Where Temple's bound loses for ¹Σ⁺, ³Σ⁺ and ³Π in LiH₃⁴⁺ (line with spacings R, 2R/3 and R, R = 1.5 bohr)

Two electrons move in the continuum around fixed nuclei: Li, H(1), H(2) and H(3) lie on a line in that order, with spacings R, 2R/3 and R, where R = 1.5. In atomic units Ĥ = h₁ + h₂ + 1/r₁₂, with h = −∇²/2 − 3/r_Li − 1/r_H(1) − 1/r_H(2) − 1/r_H(3). Energies omit the nuclear repulsion, 1/1 + 1/1.5 + 3/1.5 + 1/2.5 + 3/2.5 + 3/4 ≈ 6.017. The point group is C∞v, of whose rotations about the z axis only multiples of 45° are used to sort the states. In each of the sectors ¹Σ⁺ (totally symmetric), ³Σ⁺ and ³Π (transforming like x), the levels are E₀ ≤ E₁ ≤ …, with each multiplet counted once. How is a trial function's residual spread over kinetic energy, and what does weighting it gain?

Bounds are rounded outwards (lower ones and ρ down, upper ones up), and gaps and percentages come from the printed numbers. Gaps, w and w·m are rounded up, and shares of ‖r‖² down.

Certified lower bounds on the levels of h include −5.835 (1σ), −3.476 (2σ), −2.498 (3σ), −2.360 (1π), −2.036 (4σ), −1.760 (2π) and −1.293 (3π). Their sums bound the levels of Ĥ, as the repulsion is positive. Bazley's projection, 1/r₁₂ ≥ (Q r₁₂ Q)⁻¹ with Q spanned by the pairs of 37 orbitals, restores part of it:

sector | some low configurations without repulsion | Bazley's E₀ ≥ | Bazley's E₁ ≥
¹Σ⁺ | (1σ)² −11.670, 1σ 2σ −9.311, 1σ 3σ −8.333 | −10.121 | −8.716
³Σ⁺ | 1σ 2σ −9.311, 1σ 3σ −8.333, 1σ 4σ −7.871 | −8.768 | −7.888
³Π | 1σ 1π −8.195, 1σ 2π −7.595, 1σ 3π −7.128 | −7.579 | −7.150

For a normalized ψ of K symmetrized correlated Gaussians, λ = ⟨Ĥ⟩ is an upper bound and r = (Ĥ − λ)ψ is the residual. If λ < ρ ≤ E₁, then (Ĥ − E₀)(Ĥ − ρ) ≥ 0, which gives Temple's E₀ ≥ λ − ‖r‖²/(ρ − λ). Even with half its kinetic energy, h is certified to stay above −11.9. So with T the electrons' kinetic energy and any s > 0, Ĥ + c ≥ (T + s)/2 for c = 23.8 + s/2. Dividing the product by Ĥ + c discounts the residual's short wavelengths, and gives the weighted bound E₀ ≥ λ − μ(ρ + c)/(ρ − λ) for a certified μ ≥ 2⟨r|(T + s)⁻¹|r⟩. Both norms are rounded up far enough to cover the rounding of λ.

Both norms come from m(t) = ⟨r|exp(−tT)|r⟩, in which kinetic energies above about 1/t are damped: ‖r‖² = m(0), and μ must be at least 2∫exp(−st)m(t)dt over t > 0. That integrand is convex, so trapezoids overestimate it, and any μ ≥ Σ w·m will do. The weight w is exp(−st) times the lengths of the intervals beside t, with 2/s for the unbounded one. Each sector's first table has m for several bases, and that sum for the largest, all rounded up. Its second compares some smaller bases' gaps with their error, estimated by the height δ of their λ above the best one.

¹Σ⁺ has ρ = −8.716, s = 5 and c = 26.3:

t | m, K = 16 | m, K = 64 | m, K = 256 | w | w·m
0 | 8.74 | 1.25 | 0.303 | 2.00×10⁻⁷ | 6.06×10⁻⁸
2×10⁻⁷ | not computed | not computed | 0.0378 | 1.00×10⁻⁶ | 3.78×10⁻⁸
1×10⁻⁶ | not computed | not computed | 0.00554 | 4.80×10⁻⁶ | 2.66×10⁻⁸
5×10⁻⁶ | not computed | 0.157 | 0.00117 | 1.90×10⁻⁵ | 2.23×10⁻⁸
2×10⁻⁵ | not computed | 0.0683 | 0.000407 | 9.50×10⁻⁵ | 3.87×10⁻⁸
0.0001 | 2.13 | 0.0230 | 0.000126 | 0.000480 | 6.05×10⁻⁸
0.0005 | 0.594 | 0.00622 | 4.29×10⁻⁵ | 0.00190 | 8.16×10⁻⁸
0.002 | 0.207 | 0.00189 | 1.56×10⁻⁵ | 0.00941 | 1.47×10⁻⁷
0.01 | 0.0520 | 0.000474 | 4.30×10⁻⁶ | 0.0457 | 1.97×10⁻⁷
0.05 | 0.00885 | 8.75×10⁻⁵ | 6.89×10⁻⁷ | 0.148 | 1.02×10⁻⁷
0.2 | 0.00167 | 1.20×10⁻⁵ | 8.21×10⁻⁸ | 0.203 | 1.67×10⁻⁸

The sum is at most 7.91×10⁻⁷. With μ = 7.91×10⁻⁷ and λ = −9.9745848 the gap is 7.91×10⁻⁷·17.584/1.2585848 ≤ 0.0000111, against Temple's 0.303/1.2585848 ≤ 0.241. So E₀ ∈ [−9.9745959, −9.9745848].

K | λ | δ | ‖r‖² | μ | Temple gap/δ | weighted gap/δ
1 | −9.177 | 0.798 | 39.7 | 1.35 | 108 | 65
2 | −9.757 | 0.218 | 35.6 | 0.408 | 157 | 32
4 | −9.908 | 0.0666 | 23.1 | 0.122 | 291 | 27
8 | −9.957 | 0.0176 | 13.4 | 0.0331 | 614 | 27

³Σ⁺ has ρ = −7.888, s = 5 and c = 26.3:

t | m, K = 16 | m, K = 64 | m, K = 256 | w | w·m
0 | 8.36 | 1.65 | 0.338 | 1.00×10⁻⁶ | 3.38×10⁻⁷
1×10⁻⁶ | not computed | not computed | 0.0315 | 5.00×10⁻⁶ | 1.58×10⁻⁷
5×10⁻⁶ | not computed | not computed | 0.00937 | 1.90×10⁻⁵ | 1.79×10⁻⁷
2×10⁻⁵ | not computed | 0.260 | 0.00284 | 9.50×10⁻⁵ | 2.70×10⁻⁷
0.0001 | 3.31 | 0.117 | 0.000830 | 0.000480 | 3.99×10⁻⁷
0.0005 | 1.15 | 0.0364 | 0.000262 | 0.00190 | 4.98×10⁻⁷
0.002 | 0.470 | 0.0119 | 9.61×10⁻⁵ | 0.00941 | 9.05×10⁻⁷
0.01 | 0.147 | 0.00290 | 2.50×10⁻⁵ | 0.0457 | 1.15×10⁻⁶
0.05 | 0.0294 | 0.000534 | 3.87×10⁻⁶ | 0.148 | 5.73×10⁻⁷
0.2 | 0.00534 | 8.22×10⁻⁵ | 4.32×10⁻⁷ | 0.203 | 8.77×10⁻⁸

The sum is at most 4.56×10⁻⁶. With μ = 4.56×10⁻⁶ and λ = −8.7563222 the gap is 4.56×10⁻⁶·18.412/0.8683222 ≤ 0.0000967, against Temple's 0.338/0.8683222 ≤ 0.390. So E₀ ∈ [−8.7564189, −8.7563222].

K | λ | δ | ‖r‖² | μ | Temple gap/δ | weighted gap/δ
2 | −8.493 | 0.263 | 24.6 | 0.395 | 155 | 46
4 | −8.632 | 0.124 | 17.5 | 0.151 | 190 | 30
8 | −8.716 | 0.0403 | 11.7 | 0.0618 | 351 | 34
16 | −8.745 | 0.0113 | 8.36 | 0.0213 | 863 | 40
32 | −8.7544 | 0.00192 | 3.14 | 0.00433 | 1888 | 48

³Π has ρ = −7.15, s = 5 and c = 26.3 (its Gaussians also reach ³Φ, which Bazley's bound puts above −6.675):

t | m, K = 16 | m, K = 64 | m, K = 256 | w | w·m
0 | 5.95 | 1.61 | 0.365 | 5.00×10⁻⁶ | 1.83×10⁻⁶
5×10⁻⁶ | not computed | not computed | 0.0102 | 2.00×10⁻⁵ | 2.04×10⁻⁷
2×10⁻⁵ | not computed | 0.187 | 0.00393 | 9.50×10⁻⁵ | 3.74×10⁻⁷
0.0001 | 1.65 | 0.0560 | 0.00165 | 0.000480 | 7.92×10⁻⁷
0.0005 | 0.486 | 0.0177 | 0.000749 | 0.00190 | 1.43×10⁻⁶
0.002 | 0.190 | 0.00720 | 0.000326 | 0.00941 | 3.07×10⁻⁶
0.01 | 0.0577 | 0.00218 | 9.30×10⁻⁵ | 0.0457 | 4.26×10⁻⁶
0.05 | 0.0164 | 0.000460 | 2.03×10⁻⁵ | 0.148 | 3.01×10⁻⁶
0.2 | 0.00326 | 7.67×10⁻⁵ | 3.48×10⁻⁶ | 0.203 | 7.07×10⁻⁷

The sum is at most 1.57×10⁻⁵. With μ = 1.57×10⁻⁵ and λ = −7.566478 the gap is 1.57×10⁻⁵·19.15/0.416478 ≤ 0.000722, against Temple's 0.365/0.416478 ≤ 0.877. So E₀ ∈ [−7.567200, −7.566478].

K | λ | δ | ‖r‖² | μ | Temple gap/δ | weighted gap/δ
2 | −7.353 | 0.213 | 22.9 | 0.323 | 530 | 143
4 | −7.486 | 0.0805 | 16.5 | 0.101 | 610 | 72
8 | −7.542 | 0.0245 | 10.4 | 0.0364 | 1083 | 73

At most 2.72 m(t) of ‖r‖² can lie at kinetic energies T < 1/t, so the rest lies higher. That share is shown for the largest basis, using a lower bound on its ‖r‖². The table also gives the factors by which the error and the two norms fall as K grows, and the enclosure's width relative to the ionization energy (the ion's ground energy, from a separate trial function, less this level's upper bound: −5.833 + 9.974 = 4.141 for ¹Σ⁺, −5.833 + 8.756 = 2.923 for ³Σ⁺, −5.833 + 7.566 = 1.733 for ³Π).

sector | share of ‖r‖² | K | δ falls by | μ by | ‖r‖² by | width | seconds for the largest basis
¹Σ⁺ | 1 − 2.72·0.00554/0.301 ≥ 94% at T > 1000000 | 2 → 8 | 12 | 12 | 2.7 | 0.00027% | 53
³Σ⁺ | 1 − 2.72·0.0315/0.337 ≥ 74% at T > 1000000 | 8 → 32 | 21 | 14 | 3.7 | 0.0033% | 55
³Π | 1 − 2.72·0.0102/0.363 ≥ 92% at T > 200000 | 2 → 8 | 8.7 | 8.9 | 2.2 | 0.042% | 90